Spectral gap of a quantum graph with 14 vertices and 14 wires

The wires are AB, AF, BC, BK, DE, EF, EL, FM, GH, GJ of length 1; AD, DG, HI, HN of length 2. The Hamiltonian is −d²/dx², with ψ continuous and outgoing slopes that add up to zero at each vertex, so λ₁ = 0. Bound the gap λ₂. Does an extra wire raise it or lower it?

Bounds are rounded outwards (lower ones down, upper ones up). Percentages and ratios come from the printed bounds.

Cutting AB, BC, BK, DG, EL, FM, GH, GJ, HI or HN disconnects the graph, so rearrangement compares it only with an interval of the same length 18 (Nicaise): λ₂ ≥ π²/324 ≥ 0.0304.

From above, take ψ linear on each wire, with A = −4, B = −5, C = −5, D = −2, E = −3, F = −4, G = 4, H = 6, I = 7, J = 4, K = −5, L = −3, M = −4, N = 7.

wire | ℓ | ∫ψ′² | ∫ψ | ∫ψ²
AB | 1 | 1 | −9/2 | 61/3
AD | 2 | 2 | −6 | 56/3
AF | 1 | 0 | −4 | 16
BC | 1 | 0 | −5 | 25
BK | 1 | 0 | −5 | 25
DE | 1 | 1 | −5/2 | 19/3
DG | 2 | 18 | 2 | 8
EF | 1 | 1 | −7/2 | 37/3
EL | 1 | 0 | −3 | 9
FM | 1 | 0 | −4 | 16
GH | 1 | 4 | 5 | 76/3
GJ | 1 | 0 | 4 | 16
HI | 2 | 1/2 | 13 | 254/3
HN | 2 | 1/2 | 13 | 254/3
all | 18 | 28 | −1/2 | 1102/3

With its mean removed, λ₂ ≤ 28/(1102/3 − (−1/2)²/18) = 2016/26447 ≤ 0.07623.

On all such functions, ∫ψ′² − 0.072∫ψ² has the diagonal (2.404, 2.928, 0.976, 1.88, 2.928, 2.928, 2.404, 1.88, 0.452, 0.976, 0.976, 0.976, 0.976, 0.452) and the off-diagonals −1.012 for ℓ = 1 and −0.524 for ℓ = 2. Of its pivots 2.40, 2.50, 0.567, 1.73, 2.34, 1.74, 2.17, 1.41, 0.257, 0.227, 0.139, −0.082, 7.64, 0.020, one is negative, so these functions' gap exceeds 0.072. The rest of a general ψ vanishes at the vertices, adds its energy without a cross term, and costs at least π²/4. By Cauchy–Schwarz, 1/λ₂ ≤ 1/0.072 + 4/π², so λ₂ ≥ 0.06995. Dividing the wires into equal elements, the same two arguments give:

length | nodes | lower | upper | width/upper | time
1 | 18 | 0.07349 | 0.07406 | 0.77% | 2 ms
1/2 | 36 | 0.07357 | 0.07372 | 0.20% | 3 ms
1/4 | 72 | 0.073591 | 0.073626 | 0.048% | 6 ms
1/8 | 144 | 0.0735960 | 0.0736047 | 0.012% | 20 ms

On a wire of length ℓ, a solution of energy k² is fixed by its end values, which allows an exact count. The number of levels below k² is Σ⌊kℓ/π⌋ plus the number of negative Gaussian pivots of the vertex matrix with diagonal Σ cot kℓ and off-diagonals −1/sin kℓ.

Here every kℓ is below π, so only the pivots count.

k | pivots, A to N | count
0.27128 | 8.85, 9.21, 2.08, 6.36, 8.60, 6.37, 7.98, 5.17, 0.933, 0.804, 0.480, −0.533, 18.1, 0.00013 | 1
0.27129 | 8.85, 9.21, 2.08, 6.36, 8.60, 6.37, 7.98, 5.17, 0.933, 0.804, 0.480, −0.534, 18.1, −2.0×10⁻⁵ | 2

The count alone gives 0.0735928 ≤ λ₂ ≤ 0.0735983, and its lower bound is 2.4 times the first one. The elements' best lower bound is sharper, so in all 0.0735960 ≤ λ₂ ≤ 0.0735983.

An extra wire adds both a connection and some length. The same count is repeated for four of the 91 pairs of vertices, starting where the trial ψ differs most.

added | ℓ | trial ψ at its vertices | new λ₂ ≥ | new λ₂ ≤ | change of midpoint
BI | 1 | −5, 7 | 0.17579 | 0.17580 | +139%
BI | 3 | −5, 7 | 0.13907 | 0.13908 | +89%
BI | 8 | −5, 7 | 0.090387 | 0.090388 | +23%
DI | 1 | −2, 7 | 0.12428 | 0.12429 | +69%
DI | 3 | −2, 7 | 0.10403 | 0.10404 | +41%
DI | 8 | −2, 7 | 0.073916 | 0.073918 | +0.43%
AD | 1 | −4, −2 | 0.079120 | 0.079121 | +7.5%
AD | 3 | −4, −2 | 0.072542 | 0.072543 | −1.4%
AD | 8 | −4, −2 | 0.063275 | 0.063276 | −14%
HI | 1 | 6, 7 | 0.067646 | 0.067648 | −8.1%
HI | 3 | 6, 7 | 0.056942 | 0.056943 | −23%
HI | 8 | 6, 7 | 0.040849 | 0.040851 | −44%

Among these, the largest rise is 139%, for BI of length 1, and the largest fall is 44%, for HI of length 8.